Ground state of a quantum graph with one independent loop and five Dirichlet ends

The wires are AB, AD, BC, CE, CH, DG, EF, EH, GI, AO, BO, DO, GO, HO of length 1. On each, the Hamiltonian is −d²/dx². At an end marked O, ψ = 0. At the vertices A to I, ψ is continuous and its outgoing slopes add up to zero. Bound the lowest level λ₁.

Bounds are rounded outwards (lower ones down, upper ones up), and the tabulated energies are rounded up. Gaps come from the printed bounds.

The total length is 14, and cutting EF or GI would isolate a part from O, so rearrangement onto an interval with one free end gives λ₁ ≥ π²/784 ≥ 0.0125.

The torsion function w solves −w″ = 1. Its vertex values, named after the vertices, obey Σ(own − neighbour's)/ℓ = Σℓ/2, summed over a vertex's wires, of lengths ℓ:

6A − 2B − 2D = 3
−2A + 6B − 2C = 3
−2B + 6C − 2E − 2H = 3
−2A + 6D − 2G = 3
−2C + 6E − 2F − 2H = 3
−2E + 2F = 1
−2D + 6G − 2I = 3
−2C − 2E + 6H = 3
−2G + 2I = 1

So (A, B, C, D, E, F, G, H, I) = (265, 344, 560, 244, 655, 724, 260, 474, 329)/138.

wire | ℓ | w, with x from the first end | maximum | ∫w | ∫w²
AB | 1 | 265/138 + 74x/69 − x²/2 | 2.493 at B | 2.290 | 5.27
AD | 1 | 265/138 + 8x/23 − x²/2 | 1.981 at x = 8/23 | 1.928 | 3.72
BC | 1 | 172/69 + 95x/46 − x²/2 | 4.058 at C | 3.359 | 11.49
CE | 1 | 280/69 + 82x/69 − x²/2 | 4.746 at E | 4.486 | 20.16
CH | 1 | 280/69 − 17x/138 − x²/2 | 4.058 at C | 3.830 | 14.70
DG | 1 | 122/69 + 85x/138 − x²/2 | 1.958 at x = 85/138 | 1.909 | 3.65
EF | 1 | 655/138 + x − x²/2 | 5.246 at F | 5.080 | 25.83
EH | 1 | 655/138 − 56x/69 − x²/2 | 4.746 at E | 96/23 | 17.57
GI | 1 | 130/69 + x − x²/2 | 2.384 at I | 51/23 | 4.94
AO | 1 | 265/138 − 98x/69 − x²/2 | 1.920 at A | 24/23 | 1.40
BO | 1 | 172/69 − 275x/138 − x²/2 | 2.493 at B | 1.330 | 2.29
DO | 1 | 122/69 − 175x/138 − x²/2 | 1.768 at D | 0.967 | 1.20
GO | 1 | 130/69 − 191x/138 − x²/2 | 1.884 at G | 1.025 | 1.35
HO | 1 | 79/23 − 135x/46 − x²/2 | 79/23 at H | 1.801 | 4.23

For a positive function, the least value of −w″/w is a lower bound (Barta), so λ₁ ≥ 1/max w ≥ 0.1906. As a trial state, w gives λ₁ ≤ ∫w/∫w² ≈ 35.44/117.8, at most 0.3009.

Grounding one more vertex (ψ = 0 there) gives a lowest level of at most λ₂. The new torsion function peaks at 92/19 for A, 4 for B, 77/34 for C, 250/49 for D, 2.303 for E, 2.437 for F, 83/16 for G, 37/16 for H and 5.218 for I. With C grounded it has A = 45/34, B = 16/17, D = 26/17, E = 3/2, F = 2, G = 30/17, H = 1, I = 77/34 and peaks at I, so Barta gives λ₂ ≥ 0.441.

With more digits, the energy of w is 35.4384/117.776 ≈ 0.3009, and its variance is 14/117.776 − 0.3009² ≈ 0.02833. Temple's bound is 0.3009 − 0.02833/(0.441 − 0.3009), so λ₁ ≥ 0.0986, no better than Barta's 0.1906. Each further step solves −v″ = w and replaces w by v. The table gives its energy and variance, and Temple's bound both with λ₂ ≥ 0.441 and with λ₂ ≥ 0.632, which an exact count of levels proves.

step | upper | variance | lower, with 0.441 | with 0.632 | smaller gap/upper | time so far
1 | 0.3009 | 0.02833 | 0.0986 | 0.2153 | 28% | <1 ms
2 | 0.26932 | 0.00243 | 0.2551 | 0.2626 | 2.5% | 2 ms
3 | 0.264092 | 0.000402 | 0.2618 | 0.2629 | 0.45% | 4 ms
4 | 0.263202 | 6.9×10⁻⁵ | 0.26281 | 0.26301 | 0.073% | 6 ms